The best shape of cluster for the periodic Anderson model on the square lattice with diagonal bonds at n = 9/5

Spin-½ electrons move on an infinite two-dimensional lattice. Each site i also has a second orbital, labelled i′. The bond vectors, in the lattice basis, are of two types:
  α (sides): (1,0), (0,1), with t = 1
  β (diagonals): (1,1), (1,−1), with t = 0.5
Each site has eight bonds.

  H = −Σ_bonds t T_ij + Σ_sites [U₂ d_i′ + ε′ n_i′ − v T_ii′],

with T_ij = Σ_σ (c†_iσ c_jσ + h.c.), n_i = n_i↑ + n_i↓ and d_i = n_i↑ n_i↓. Here U₂ = 8, ε′ = −2 and v = 1.5. There are n = 9/5 electrons per site, and e is the ground-state energy per site.

Which of these clusters of four sites gives the highest lower bound on e? Sites are named by position, so 10 is the site at (1,0).
  (a) 00 02 11 21
  (b) 01 02 10 11
  (c) 00 01 02 11
  (d) 00 01 10 11

Bounds are rounded outwards (lower ones down, upper ones up). Gaps come from the printed numbers.

Averaging a ground state over the lattice's symmetries keeps its energy and gives equivalent terms equal means. So if a cluster operator h has the same total coefficient, for each type of term, as one cell of H − μ Σ (n_i + n_i′), then e − 1.8μ = ⟨h⟩, which is at least the lowest level λ of h over all sectors of particle number and Sᶻ. Each bound has its own best μ, and a cluster's means refer to a mixture of the lowest states of h with the right density. A cell has two α bonds and two β bonds, so with the sites numbered as listed, equal weights are:
cluster | bonds | shape | weight of a bond (α, β) | of a site
(a) | α 34, β 13 23 | star | 2, 1 | 1/4
(b) | α 12 14 34, β 13 24 | two triangles | 2/3, 1 | 1/4
(c) | α 12 23 24, β 14 34 | two triangles | 2/3, 1 | 1/4
(d) | α 12 13 24 34, β 14 23 | complete graph | 1/2, 1 | 1/4

Upper bounds come from trial states. Uncorrelated sites, filled at random so as to minimize just the on-site terms, have energy about −3.5782. A Hartree–Fock state in a doubled cell (local spins up to 0.43 per orbital, hardly any net spin) gives e ≤ −4.4080. Separate strips holding 5/8 of the bonds, in matrix-product states of bond dimension 50, give e ≤ −4.2880. A gap is the distance from a lower bound to −4.4080, relative to the energy −3.5782 + 4.4080 = 0.8298 gained over the uncorrelated sites.

Each bound is at its best μ. N lists the particle numbers in one optimal mixture, with uncertified probabilities.
cluster | equal weights | optimized weights | gap | N | seconds
(a) | −7.0677 | −6.5204 | 255% | 5 (0.005), 6 (0.190), 7 (0.597), 8 (0.014), 9 (0.191), others (0.003) | 39
(b) | −5.7532 | −5.6391 | 148% | 7 (0.80), 8 (0.20) | 7
(c) | −5.7254 | −5.5933 | 143% | 7 (0.80), 8 (0.20) | 8
(d) | −5.2276 | −5.2276 | 99% | 6 (0.40), 8 (0.60) | 2

Cluster (d) is best either way. Here a cluster with more bonds always gives the better optimized bound. Reweighting helps (a) most, by 0.5473.

The weights of (a), at μ = −0.99, round to
  h = −1.16 T_33′ − 0.34 T_44′ − 2 T_34 − (T_13 + T_23)/2 + 6.05 d_3′ + 1.95 d_4′ − 0.64 n_3′ − 0.37 n_4′ + 0.6 n_3 + 0.39 n_4.
With 0, 1, 2, … electrons the lowest levels are about 0.00, −2.15, −4.18, −4.62, −4.739, −4.739, −4.739, −4.739, −4.739, −4.739, −4.739, −4.738, −4.62, −3.08, −0.93, 2.24, 7.96. The proved minimum gives e ≥ −4.7393 − 0.99 × 1.8 = −6.5213. A separate certificate, not shown, has less rounded coefficients, and its own minimum over all particle numbers gives −6.5204.

The weights of (c), at μ = 0.7, round to
  h = −0.21(T_11′ + T_33′)/2 − 0.85 T_22′ − 0.44 T_44′ − 1.37(T_12 + T_23)/2 − 0.63 T_24 − (T_14 + T_34)/2 + 1.23(d_1′ + d_3′)/2 + 4.47 d_2′ + 2.3 d_4′ − 0.37(n_1′ + n_3′)/2 − 1.47 n_2′ − 0.86 n_4′ − 0.05(n_1 + n_3)/2 − 0.27 n_2 − 0.38 n_4.
The levels are about 0.00, −2.24, −4.30, −5.50, −6.35, −6.58, −6.79, −6.853, −6.855, −6.80, −6.42, −5.98, −5.50, −4.79, −3.59, −2.03, 1.20. The proved minimum gives e ≥ −6.8549 + 0.7 × 1.8 = −5.5949. A separate certificate with less rounded coefficients gives −5.5933.

For (d) the weights, at μ = 0.79, round to
  h = −1.5(T_11′ + T_22′ + T_33′ + T_44′)/4 − 2(T_12 + T_13 + T_24 + T_34)/4 − (T_14 + T_23)/2 + 8(d_1′ + d_2′ + d_3′ + d_4′)/4 − 2.79(n_1′ + n_2′ + n_3′ + n_4′)/4 − 0.79(n_1 + n_2 + n_3 + n_4)/4.
The levels are about 0.00, −1.82, −3.64, −4.45, −5.25, −6.06, −6.650, −6.647, −6.649, −6.41, −5.98, −5.39, −4.80, −3.44, −2.02, −0.59, 0.84. The proved minimum gives e ≥ −6.6500 + 0.79 × 1.8 = −5.2280. A separate certificate with less rounded coefficients gives −5.2276.

The gap 0.8196 of (d) splits among the terms of H by the difference of their uncertified means:
term | coefficient per site | mean in the bound | in the best trial state | part of the gap
T_ii′ | −1.5 | 0.98773 | 0.79939 | 0.283
T_ij on α bonds | −2 | 0.72894 | 0.66752 | 0.123
T_ij on β bonds | −1 | 0.74594 | 0.26451 | 0.481
d_i′ | 8 | 0.04206 | 0.02644 | −0.125
n_i′ | −2 | 0.93933 | 0.91051 | 0.058

Two shapes can share H, each adding its own λ. Pairing (d) with (c) gains nothing at this precision. No other pair was tried.

Result: −5.2276 ≤ e ≤ −4.4080, a gap of 99%. The lower bound comes from the separate certificate for cluster (d).

With U₂ tripled, the optimized bounds become (a) −6.4503, (b) −5.5244, (c) −5.4584 and (d) −5.0242, so the lead is unchanged.